Free energy of the Ashkin–Teller model on the simple cubic lattice

The infinite simple cubic lattice has a site at each integer (x,y,z). Bonds join sites that differ by (1,0,0), (0,1,0) or (0,0,1). Each site has an arrow at 0, 1, 2 or 3 right angles. δᵢⱼ is 1 for parallel arrows, oᵢⱼ is 1 for opposite ones, and both are otherwise 0. The Boltzmann weight has a factor (11/10)^δᵢⱼ · (3/2)^oᵢⱼ for each bond. Z sums these weights on a box of N sites with free boundaries. Bound p = lim (ln Z)/N, which is −βf per site.

Bounds are rounded outwards (lower ones down, upper ones up), and the gaps between them come from the printed numbers.

The best product state found is uniform. By Gibbs–Bogoliubov, p is at least any state's entropy plus its mean log weight, here ln 4 + (3/4) ln(11/10) + (3/4) ln(3/2), so p ≥ 1.7618.

Order the sites by z, then y, then x, and write the weight as a product of one factor W per site, which depends on that site and on a few earlier ones, its shield. Summing over the last site turns its W into a number R(shield), and so on backwards, so each site multiplies Z by between min R and max R. Moving a positive factor from some sites in one W to their translates in another leaves p unchanged, and can make R more even. Site 0 is the origin, and its shield is the first k of 1, 2, … = (−1,0,0), (0,−1,0), (0,0,−1), (1,−1,0), (0,1,−1), (1,0,−1), (1,1,−1), (2,−1,0). Shield states are listed up to rotations and reflections of all the spins together.

With nothing moved, only the sites that interact with site 0 matter.
W = (11/10)^(δ₀₁ + δ₀₂ + δ₀₃) · (3/2)^(o₀₁ + o₀₂ + o₀₃), so R(000) = 1331/1000 + 2 + 27/8 = 3353/500, R(001) = R(010) = R(011) = 121/100 + 11/10 + 9/4 + 3/2 = 303/50, R(002) = R(020) = R(022) = 363/200 + 2 + 99/40 = 629/100, R(012) = R(013) = R(021) = 2×33/20 + 11/10 + 3/2 = 59/10.
Hence 59/10 ≤ e^p ≤ 3353/500, and 1.774 ≤ p ≤ 1.904.

At k = 4, move factors from 1,2 to 0,4.
W = (11/10)^(δ₀₁ + δ₀₂ + δ₀₃) · (3/2)^(o₀₁ + o₀₂ + o₀₃) · (22/21)^(δ₀₄ − δ₁₂). The 36 sums run from R(0011) = 1.155 + 1.100 + 2.148 + 1.432 = 5.835 to R(0002) = 1.2705 + 2×0.9545 + 3.3750 ≈ 6.555.
Hence, rounding outwards, 5.834 ≤ e^p ≤ 6.555, and 1.763 ≤ p ≤ 1.881.

At k = 5, move factors from 1,2 to 0,4 and 2,3 to 0,5.
W = (11/10)^(δ₀₁ + δ₀₂ + δ₀₃) · (3/2)^(o₀₁ + o₀₂ + o₀₃) · (17/16)^(δ₀₄ + δ₀₅ − δ₁₂ − δ₂₃) · (32/31)^(o₀₄ + o₀₅ − o₁₂ − o₂₃). The 136 sums run from R(00213) = 1.65485 + 2 + 2.25662 ≈ 5.911 to R(01022) = 1.289 + 1.100 + 2.540 + 1.500 = 6.429.
Hence, rounding outwards, 5.911 ≤ e^p ≤ 6.430, and 1.776 ≤ p ≤ 1.861.

Next, arbitrary moved factors are optimized for each side separately, the lower one by a local search. The upper bound is then the Markov entropy decomposition, which replaces the entropy per site by that of a site given its shield. Gaps are relative to Δ = p − 1.7619, the gain over uniformly random states, which is 0.0486 at the midpoint of the best bounds.
k | shield states | p ≥ | p ≤ | gap/Δ | time
3 | 10 | 1.774 | 1.904 | 267% | 0.05 s
4 | 36 | 1.780 | 1.856 | 156% | 0.06 s
5 | 136 | 1.786 | 1.849 | 130% | 0.1 s
6 | 528 | 1.798 | 1.821 | 47% | 0.2 s
7 | 2,080 | 1.799 | 1.821 | 45% | 1 s
8 | 8,256 | 1.800 | 1.821 | 43% | 6 s

Adding (1,0,−1) at k = 6 divides the gap by 2.7. The Bethe approximation, 1.8056, is not excluded by the bounds. At k = 6, the upper bound is 1.904 with nothing moved, no better with one-site factors, 1.824 with pairs and 1.821 with triples, as with all factors.

The local distribution that attains the k = 8 upper bound has, uncertified, ⟨δᵢⱼ⟩ = 0.238 and ⟨oᵢⱼ⟩ = 0.369, against 0.250 and 0.250 in the product state. With the weight (3/2)^(oᵢⱼ) changed to w^(oᵢⱼ), the bounds on p are these.
w | product state ≥ | k = 6 ≥ | k = 6 ≤
8/7 | 1.557 | 1.5626 | 1.5638
5/4 | 1.625 | 1.6364 | 1.6402
4/3 | 1.673 | 1.6921 | 1.6996
3/2 | 1.761 | 1.798 | 1.821
5/3 | 1.840 | 1.899 | 1.950
2 | 2.148 | 2.083 | 2.251
3 | 3.301 | 2.532 | 3.309